Weighted clusters for the SU(3) Heisenberg model on a planar tiling (4³; 4⁴; 4⁶), J = (0.5, 0.5, 1)

SU(3) spins, each with three colours, sit on an infinite planar tiling with the polygons (4³; 4⁴; 4⁶) around its vertices. Its 2D cell has twelve sites (A, B1 to B6, C1 to C3, D1, D2), and D2(1,−1) is D2 shifted by (1,−1) cells. Each cell's 24 bonds form three symmetry classes:
class 1, J₁ = 0.5: B1–D1, B2–D1, B3–D1, B4–D2, B5–D2(1,−1), B6–D2 (making three-arm stars)
class 2, J₂ = 0.5: B1–C1, B1–C2, B2–C1, B2–C3, B3–C2, B3–C3, B4–C1, B4–C2(−1,1), B5–C2, B5–C3(0,−1), B6–C1, B6–C3(−1,0) (making a connected net)
class 3, J₃ = 1: A–B1, A–B2(0,−1), A–B3(−1,0), A–B4(0,−1), A–B5, A–B6 (making six-arm stars)
H = Σ J Pᵢⱼ counts each bond once. Pᵢⱼ swaps two sites' colours. Bound the ground-state energy per site, e.

Bounds are rounded outwards (lower ones down, upper ones up). Unless stated otherwise, gaps and percentages come from the printed numbers.

Let p₁, p₂, p₃ be the means of ⟨P⟩ over each class. Then e = 0.25 p₁ + 0.5 p₂ + 0.5 p₃. The contents of Young diagrams with at most three rows show 4p₂ ≥ −2 on a four-arm star (C1, B1, B2, B4, B6), 6p₃ ≥ −2 on a six-arm star (A, B1, B5, B6, B2(0,−1), B3(−1,0), B4(0,−1)) and 2p₁ + 2p₂ ≥ −2 on a square (B1, B2, C1, D1). Multiplying by 0.0625, 1/12 and 0.125 and summing gives e ≥ −0.5417.

Any state bounds e from above. These repeat a unit along the given cell vectors, perhaps with commuting or disjoint gates on top, so that interval arithmetic can evaluate them on the infinite lattice.
optimized unit | repeated by | e ≤
twelve unentangled spins | (1,0) (0,1) | 10⁻⁶
two 10-site and four 1-site clusters | (1,0) (1,−2) | −0.2171
two 10-site and four 1-site clusters joined by eight 3-site gates | (1,0) (1,−2) | −0.2927

For Anderson's cluster bound, spread one cell's total couplings, 3 for p₁, 6 for p₂ and 6 for p₃, over the matching terms in a cluster, to make an operator W. Averaged over its symmetry copies, ⟨W⟩ = 12e in the ground state, so e ≥ λ/12 for its lowest eigenvalue λ. The weights can be tuned, and other terms added with weights that cancel over equivalent places, since neither changes that average. These are five of 38 clusters tried with tuned weights, each the best trade-off of bound and simplicity in its size range, except IV, picked as a weaker contrast:
I, a class-2 bond with four of its six neighbours: B1, C1, D1, B2, B6, A
II, a class-2 bond with five of its six neighbours and one further site: B1, C1, D1, B2, B6, A, C2, B5
III, B1 with its four neighbours and four further sites: B1, D1, A, C1, C2, B5, B6, B2, B3
IV, C1 with its four neighbours and four further sites: C1, B1, B2, B4, B6, D1, D2, A, A(0,1)
V, B1 with its four neighbours and six further sites: B1, D1, A, C1, C2, B5, B6, B2, B3, B2(0,−1), B3(−1,0)

The table has certified lower bounds on e, with the number of free weights in brackets. The gap is from a row's best bound to the best trial state's energy, relative to 0.7094, that state's depth below the infinite-temperature energy 5/12.
cluster | sites | bonds by class | equal weights | tuned weights | added pair terms | added three-site terms | gap | seconds
I | 6 | 2+3+2 | −0.7427 | −0.6376 (4) | none free | −0.6376 (6) | 49% | 0.3
II | 8 | 2+5+3 | −0.6478 | −0.5918 (7) | −0.5853 (12) | −0.5753 (28) | 40% | 1
III | 9 | 3+6+3 | −0.6429 | −0.5827 (4) | −0.5652 (5) | −0.5579 (9) | 37% | 0.9
IV | 9 | 4+4+4 | −0.6055 | none free | none free | none free | 44% | 0.1
V | 11 | 3+6+5 | −0.5723 | −0.5117 (5) | −0.4989 (10) | not run | 29% | 8
On V, tuned weights close 22% of the gap from −0.5723 and added pair terms 4.6%. The 8 sites of II beat the 9 of IV by 0.0302.

Number the sites of V from 1 to 11. Each row's terms share its weight evenly.
for | terms | equal weight | mean in a ground state of that W | tuned weight
p₁ | 1–2 | 1 | −0.558 | 1.8
p₁ | 2–8, 2–9 | 2 | −0.343 | 1.2
p₂ | 1–4, 1–5 | 2 | −0.062 | 3.43
p₂ | 4–7, 5–6 | 2 | −0.880 | 1.18
p₂ | 4–8, 5–9 | 2 | −0.759 | 1.39
p₃ | 1–3 | 1.2 | −0.134 | 2.19
p₃ | 3–6, 3–7 | 2.4 | −0.123 | 2.07
p₃ | 3–10, 3–11 | 2.4 | −0.736 | 1.74
Equal weights let p₂ be −0.880 on 4–7 but −0.062 on the equivalent 1–4. Tuning gives these two terms the weights 0.59 and 1.7, and both means become −0.456 in a mixture of the tuned W's lowest states. For the Young diagrams [5,3,3], [4,4,3], [5,4,2], [6,3,2], [6,4,1], W's lowest levels are −6.1409, −6.1375, −5.7677, −5.6589, −4.9982, and no other sector goes below the least of them. With these rounded weights, interval Cholesky factorization proves W ≥ −6.1409, so e ≥ −0.5118. The table's −0.5117 comes from a separate certificate, with the weights tuned to seven decimals.

That optimum still tells apart operators that the lattice makes equivalent. Added terms equalize the sets (a), (b) and (c) in turn, each the best of up to four tried, using four of the five further free weights.
set | added terms | mean just before its turn | weight
(a) | P on 1–8, 1–9 | 0.414 | 0.29
(a) | P on 8–9 | −0.353 | −0.29
(b) | P on 1–10, 1–11 | 0.242 | 0.07
(b) | P on 6–7 | 0.324 | −0.1
(b) | P on 10–11 | 1.000 | 0.03
(c) | P on 1–6, 1–7 | 0.601 | 0.07
(c) | P on 6–10, 7–11 | 0.056 | −0.07
The eight earlier weights are now 1.68, 1.32, 3.61, 1.09, 1.3, 2.26, 2.23, 1.51. With this rounding, W ≥ −5.9883, so e ≥ −0.4991, a gain of 0.0127. With unrounded weights, the three steps bring 87%, 10% and 3% of the gain. The table's −0.4989 comes from a separate certificate, with all ten free weights tuned to seven decimals.

The best lower bound is the table's entry for V with added pair terms, whose certificate isn't printed. So −0.4989 ≤ e ≤ −0.2927, which is 0.2927 to 0.4989 below the unentangled state's 0.
uncertified mean | optimum of cluster V | best trial state | difference × coefficient in e
p₁ | −0.3861 | −0.1792 | 0.0517
p₂ | −0.4471 | −0.2322 | 0.1075
p₃ | −0.3575 | −0.2637 | 0.0469
The last column adds up to 0.2061, which differs from cluster V's gap of 0.2062 owing to rounding.

Retuning cluster III, without added terms, at other values of J₁ gives these bounds, beside its uncertified means:
J₁ | e ≥ | p₁ | p₂ | p₃
−0.1 | −0.5080 | 0.61 | −0.42 | −0.54
0.1 | −0.4915 | −0.38 | −0.43 | −0.51
0.3 | −0.5348 | −0.46 | −0.41 | −0.53
0.7 | −0.6337 | −0.52 | −0.36 | −0.54
0.9 | −0.6872 | −0.54 | −0.34 | −0.55
1.3 | −0.7988 | −0.57 | −0.30 | −0.56
Used as a trial state at another J₁, the original ground state has energy e + (0.5 p₁)(J₁ − 0.5), which can't be below that row's bound. Since e ≤ −0.2927, J₁ = −0.1 gives p₁ ≤ (−0.5080 + 0.2927)/(−0.3) ≤ 0.718.